Consistent marginals for a spin-½ chain with XYY, YYX, YZY and X terms

Each site n ∈ ℤ has a spin ½, with Pauli matrices Xₙ, Yₙ, Zₙ, and

H = Σₙ [−XₙYₙ₊₁Yₙ₊₂ − YₙYₙ₊₁Xₙ₊₂ + YₙZₙ₊₁Yₙ₊₂ − Xₙ].

Bound the ground-state energy per site, e, by requiring a cluster's density matrix to look translation invariant.

Gaps and percentages come from the printed, rounded numbers, unless stated otherwise.

On sites 1, 2, 3, sharing each term equally among its copies gives

K = −X₁Y₂Y₃ − Y₁Y₂X₃ + Y₁Z₂Y₃ − (1/3) (X₁ + X₂ + X₃),

whose translates add up to H. The lowest of the 8 levels of K is −3.0758. So e ≥ −3.076 (bounds are verified and rounded outwards). Averaged over translations, the true state has the same reduced density matrix (marginal) on sites 1, 2 and on 2, 3, and minimizing ⟨K⟩ under that condition raises the bound to −2.358. To see what matters, each row below requires one more operator to have the same mean on all its copies in the cluster. Each was picked for its gain and simplicity, from up to 13 tried at that step.

operator | copies' means in the previous optimal density matrix | e ≥ | part of the full gain so far | lost if only this row is dropped (from unrounded values)
ZₙXₙ₊₁ | 0.98, 0.17 | −2.720 | 50% | 46%
XₙZₙ₊₁ | 0.20, 0.96 | −2.488 | 82% | 46%
Zₙ | −0.03, 0.57, −0.03 | −2.363 | 99% | 17%

The multipliers of these conditions add terms that cancel between translates. Rounded, they give the certificate

K′ = −X₁Y₂Y₃ − Y₁Y₂X₃ + Y₁Z₂Y₃ − 0.35 X₁ − 0.3 X₂ − 0.35 X₃ + 0.6 Z₁X₂ − 0.6 Z₂X₃ − 0.6 X₁Z₂ + 0.6 X₂Z₃ − 0.15 Z₁ + 0.3 Z₂ − 0.15 Z₃.

The lowest of the 8 levels of K′ is −2.3761. So e ≥ −2.377. The last row's −2.363 uses the multipliers before rounding, and the full −2.358 uses all the conditions, in separate certificates.

On sites 1…4, equal shares give −2.392, and equal marginals on 1, 2, 3 and on 2, 3, 4 give −2.00001.

operator | copies' means in the previous optimal density matrix | e ≥ | part of the full gain so far | lost if only this row is dropped (from unrounded values)
Xₙ | 0.74, 0.17, 0.17, 0.74 | −2.167 | 57% | 16%
ZₙXₙ₊₁ | 0.78, 0.52, 0.30 | −2.080 | 80% | 10%
XₙZₙ₊₁ | 0.16, 0.43, 0.72 | −2.017 | 96% | 10%
Zₙ | −0.06, 0.04, 0.04, −0.06 | −2.001 | 99.7% | 4%

Rounded, the multipliers of these conditions give

K″ = −0.5 X₁Y₂Y₃ − 0.5 X₂Y₃Y₄ − 0.5 Y₁Y₂X₃ − 0.5 Y₂Y₃X₄ + 0.5 Y₁Z₂Y₃ + 0.5 Y₂Z₃Y₄ − 0.5 X₂ − 0.5 X₃ + 0.35 Z₁X₂ − 0.35 Z₃X₄ − 0.35 X₁Z₂ + 0.35 X₃Z₄ − 0.15 Z₁ + 0.15 Z₂ + 0.15 Z₃ − 0.15 Z₄.

The lowest of the 16 levels of K″ is −2.0239. So e ≥ −2.024. The last row's −2.001 uses the multipliers before rounding, and the full −2.00001 uses all the conditions, in separate certificates.

Matrix-product states of bond dimension χ give e ≤ −1.756 (χ = 2), −1.807 (χ = 4) and −1.810 (χ = 8 to 32). The best product state found has −1.459, so the correlation energy is about 0.351. The table's three lower bounds impose no condition, equal means for the terms of H, and equal marginals. The gap from the third to −1.810 is given relative to the correlation energy.

cluster | states | no condition | terms of H | marginals | gap | time
1, 2, 3 | 8 | −3.076 | −3.074 | −2.358 | 156% | 0.01 s
1…4 | 16 | −2.392 | −2.165 | −2.00001 | 54% | 0.3 s
1…5 | 32 | −2.138 | −2.000 | −1.829 | 5.4% | 0.02 s
1…6 | 64 | −2.040 | −1.910 | −1.823 | 3.7% | 0.2 s
1…7 | 128 | −2.011 | −1.869 | −1.821 | 3.1% | 2 s

Hence −1.821 ≤ e ≤ −1.810. The lower bound comes from the marginals on sites 1…7, by a separate certificate that is not printed. On sites 1…7, operators outside H close 81% of the gap left at −1.869.

uncertified mean | optimum on 3 spins | on 7 | trial state
XₙYₙ₊₁Yₙ₊₂ | 0.825 | 0.439 | 0.437
YₙYₙ₊₁Xₙ₊₂ | 0.825 | 0.439 | 0.437
YₙZₙ₊₁Yₙ₊₂ | −0.471 | −0.384 | −0.361
Xₙ | 0.236 | 0.559 | 0.576
ZₙXₙ₊₁ | 0.500 | 0.438 | 0.442
XₙZₙ₊₁ | 0.500 | 0.438 | 0.442
Zₙ | 0.118 | 0.138 | 0.161

The optimum has entropy under 0.01 bits on sites 1, 2, 3 but 0.95 on 1, 2, a drop that no translation-invariant state can have. On 1…7 the drop is 0.75 bits.

With coefficient g on O = Xₙ, equal marginals within sites 1…6 and freshly optimized trial states with χ ≤ 16 give:

g | e ≥ | e ≤ | product state | gap | ⟨O⟩ at the optimum | in the trial state
−0.25 | −1.512 | −1.460 | −0.995 | 11% | 0.263 | 0.349
−0.5 | −1.591 | −1.558 | −1.140 | 7.9% | 0.369 | 0.431
−1 | −1.823 | −1.810 | −1.459 | 3.7% | 0.552 | 0.576
−1.5 | −2.1357 | −2.1313 | −1.8112 | 1.4% | 0.695 | 0.703
−2 | −2.5099 | −2.5079 | −2.1950 | 0.64% | 0.794 | 0.797